Ising model on the hyperoctagon lattice, with J₁, J₂, W and h

The infinite hyperoctagon lattice has sites (1,0,−1), (0,0,0), (−1,1,0), (0,−1,1), repeated with periods (2,2,2), (2,−2,2) and (−2,2,2), with metric R² = x² + y² + z². Each site has a spin σ = ±1, and H = Σ J σᵢσⱼ + Σ W σᵢσⱼσₖ − Σ h σᵢ, counting each pair once, with couplings labelled by symmetry class. W acts on every image of the triangle (1,0,−1), (0,0,0), (−1,1,0) (3 per site).

class | R² | example | pairs per site
1 | 2 | (0,0,0) to (−1,1,0) | 3/2
2 | 6 | (2,1,−1) to (0,0,0) | 3

Bound the ground-state energy per site, E₀, for (J₁, J₂, W, h) = (−6, 3, 1, 6), (4, −2, 1, 1) and (5, 1, −1, 1).

With spatial averages M = ⟨σ⟩, C = ⟨σᵢσⱼ⟩ and T = ⟨σᵢσⱼσₖ⟩, the energy per site is E = (3/2)J₁C₁ + 3J₂C₂ + 3WT − hM. An inequality that holds in every state of a small cluster can be averaged over all the cluster's symmetry images. That makes it a linear constraint on these moments in any configuration, periodic or not. Below, a, b, c, … are the values on a cluster's sites, in order, and brackets give the classes of their pairs. Each step adds a constraint that the last optimum violates, and minimizes E again. The steps were picked from a wider search, with the final certificate known.

For (−6, 3, 1, 6), E = −6M − 9C₁ + 9C₂ + 3T. Term by term, E ≥ −27 at the moments (M, C₁, C₂, T) = (1, 1, −1, −1).
On the pair a (2,1,−1), b (0,0,0) [in class 2], L₁ = ⟨(1−a)(1−b)⟩ = 1 − 2M + C₂ ≥ 0. It was −2 at the last optimum; now linear programming gives E ≥ −21 at (0, 1, −1, −1).
On the triangle a (1,0,−1), b (0,0,0), c (−1,1,0) [ab, bc in class 1; ac in 2], ⟨(a−b+c)²⟩ = 3 − 4C₁ + 2C₂ ≥ 1, as the sum is odd, so L₂ = 1 − 2C₁ + C₂ ≥ 0. It was −2; now E ≥ −12 at (0, 0, −1, −1).
On (1,0,−1), (−1,1,0), (0,−1,1) [all pairs in class 2], (a+b+c)² ≥ 1 gives L₃ = 1 + 3C₂ ≥ 0. It was −2; now E ≥ −11 at (1/3, 1/3, −1/3, −1).
On (1,0,−1), (0,0,0), (−1,1,0) [ab, bc in 1; ac in 2; abc in T], L₄ = ⟨(1−a)(1+b)(1−c)⟩ = 1 − M − 2C₁ + C₂ + T ≥ 0. It was −4/3; now E ≥ −7 at (1/3, 1/3, −1/3, 1/3).
On the centred triangle a (1,0,−1), b (0,0,0), c (−1,1,0), d (0,−1,1) [ab, bc, bd in 1; ac, ad, cd in 2], ⟨(a−b+c+d−1)²⟩ = 5 − 4M − 6C₁ + 6C₂ ≥ 1, so L₅ = 2 − 2M − 3C₁ + 3C₂ ≥ 0. It was −2/3; now E ≥ −19/3 at (1/3, 1/9, −1/3, −1/9).
The certificate is E + 19/3 = (1/2)L₁ + (5/6)L₃ + 3L₄ + L₅, in which no term is negative. From above, a search of periodic cells suggests σ = −1 only where z ≡ 0 mod 3 (12-site cell). Per cell 8 of 18 and 24 of 36 pairs are antiparallel, which matches the optimum, so E₀ = −19/3.
Relative to the ordering energy (a uniformly random configuration’s energy minus this one’s), 19/3, the gap went 326%, 232%, 89%, 74%, 11%, 0, and dropping one constraint reopens it to 11% (L₁), 26% (L₃), 42% (L₄) or 11% (L₅). For general couplings the multipliers are (J₁ + W + h)/2 on L₁, (2J₁ + 6J₂ + 5W − h)/6 on L₃, 3W on L₄ and (−J₁ − 4W)/2 on L₅. Varying W alone, the proof holds for 0 ≤ W ≤ 3/2. Below 0 the structure is beaten by σ = +1 everywhere, with moments (1, 1, 1, 1).

For (4, −2, 1, 1), E = −M + 6C₁ − 6C₂ + 3T. With L₁ to L₅, E ≥ −16 at (1, −1, 1, −1).
On (0,0,0), (−1,1,0) [in class 1], L₆ = ⟨(1−a)(1−b)⟩ = 1 − 2M + C₁ ≥ 0. It was −2; now E ≥ −15 at (0, −1, 1, −1).
On (1,0,−1), (0,0,0), (−1,1,0) [ac in class 2; abc in T], ⟨(1−a)(1−b)(1+c) + (1+a)(1−b)(1−c)⟩ = 2 − 2M − 2C₂ + 2T, so L₇ = 1 − M − C₂ + T ≥ 0. It was −1; now E ≥ −14 at (−1, −1, 1, −1).
On the sites of L₆, L₈ = ⟨(1+a)(1+b)⟩ = 1 + 2M + C₁ ≥ 0. It was −2; now E ≥ −12 at (0, −1, 1, 0).
The certificate is E + 12 = 3L₇ + L₈ + 5(1 + C₁) + 3(1 − C₂). Take σ = −1 only where 2x + y ≡ 0, 1 mod 4 (8-site cell). Per cell 12 of 12 and 0 of 24 pairs are antiparallel, which matches the optimum, so E₀ = −12.
Relative to the ordering energy, 12, the gap went 33%, 25%, 17%, 0, and dropping one constraint reopens it to 25% (L₇) or 17% (L₈). As M = (1/2)L₈ − (1/2)(1 + C₁), any configuration within ε of E₀ has −(1/10)ε ≤ M ≤ (1/2)ε.

For (5, 1, −1, 1), E = −M + (15/2)C₁ + 3C₂ − 3T. With L₁ to L₈, E ≥ −23/2 at (0, −1, −1/3, 1).
On the sites of L₂, (a+b+c)² ≥ 1 gives L₉ = 1 + 2C₁ + C₂ ≥ 0. It was −4/3; now E ≥ −15/2 at (0, −1, 1, 1).
On the sites of L₇, ⟨(1−a)(1+b)(1+c) + (1+a)(1+b)(1−c)⟩ = 2 + 2M − 2C₂ − 2T, so L₁₀ = 1 + M − C₂ − T ≥ 0. It was −1; now E ≥ −71/10 at (1/5, −3/5, 1/5, 1).
On the sites of L₄, L₁₁ = ⟨(1−a)(1−b)(1−c)⟩ = 1 − 3M + 2C₁ + C₂ − T ≥ 0. It was −8/5; now E ≥ −37/6 at (−1/3, −1/3, −1/3, 1).
On a cluster of 11 sites, optimized weights (not listed), checked on all 2¹¹ states, give L₁₂ = 20 − 17M + 17C₁ + 5C₂ − 25T ≥ 0. It was −20/3; now E ≥ −119/22 at (−2/11, −7/11, 3/11, 6/11).
The certificate is E + 119/22 = (31/44)L₈ + (25/11)L₉ + (7/44)L₁₁ + (5/44)L₁₂. Take σ = +1 only at (0,0,−4), (3,1,−4), (1,−1,−2), (2,2,−2), (5,3,−2), (5,0,−1), (−2,1,−1), (1,4,−1), (−2,5,−1), (3,−3,0), (−8,0,0), (−4,0,0), (0,0,0), (3,1,0), (7,1,0), (0,−5,1), (4,−1,1), (−4,3,1), (0,3,1), (−1,6,1), (3,6,1), (1,−1,2), (−6,2,2), (−2,2,2), (2,2,2), (1,7,2), (2,−3,3), (−3,0,3), (5,0,3), (−2,5,3), (0,−4,4), (0,0,4), (3,1,4), (−1,−2,5), (−1,2,5), (2,−2,6), (2,2,6), (1,0,7), (0,3,9), with periods (4,4,4), (8,0,−8), (0,8,−8) (96-site cell). Per cell 117 of 144 and 106 of 288 pairs are antiparallel, and the moments are (−3/16, −5/8, 19/72, 79/144), so −119/22 ≤ E₀ ≤ −257/48. The gap, (25/11)·(1/72) + (7/44)·(1/36) + (5/44)·(1/6) = 29/528, comes from L₉ = 1/72, L₁₁ = 1/36 and L₁₂ = 1/6. The search did not close it.
Relative to the ordering energy, 257/48, the gap went 115%, 40%, 33%, 15%, 1.0%, and dropping one constraint widens it to 3.3% (L₈), 10% (L₉) or 15% (L₁₂). Dropping just L₁₁ costs nothing. The simpler choice of σ = +1 only where 5x + 2y − z ≡ 0, 1, 8, 10 mod 12 (12-site cell) has moments (−1/6, −2/3, 1/3, 1/2), so the certificate's nonzero term is L₁₂ = 2/3, and it lies (5/44)·(2/3) = 5/66 above the lower bound.

The searches whose results were kept took 2 s.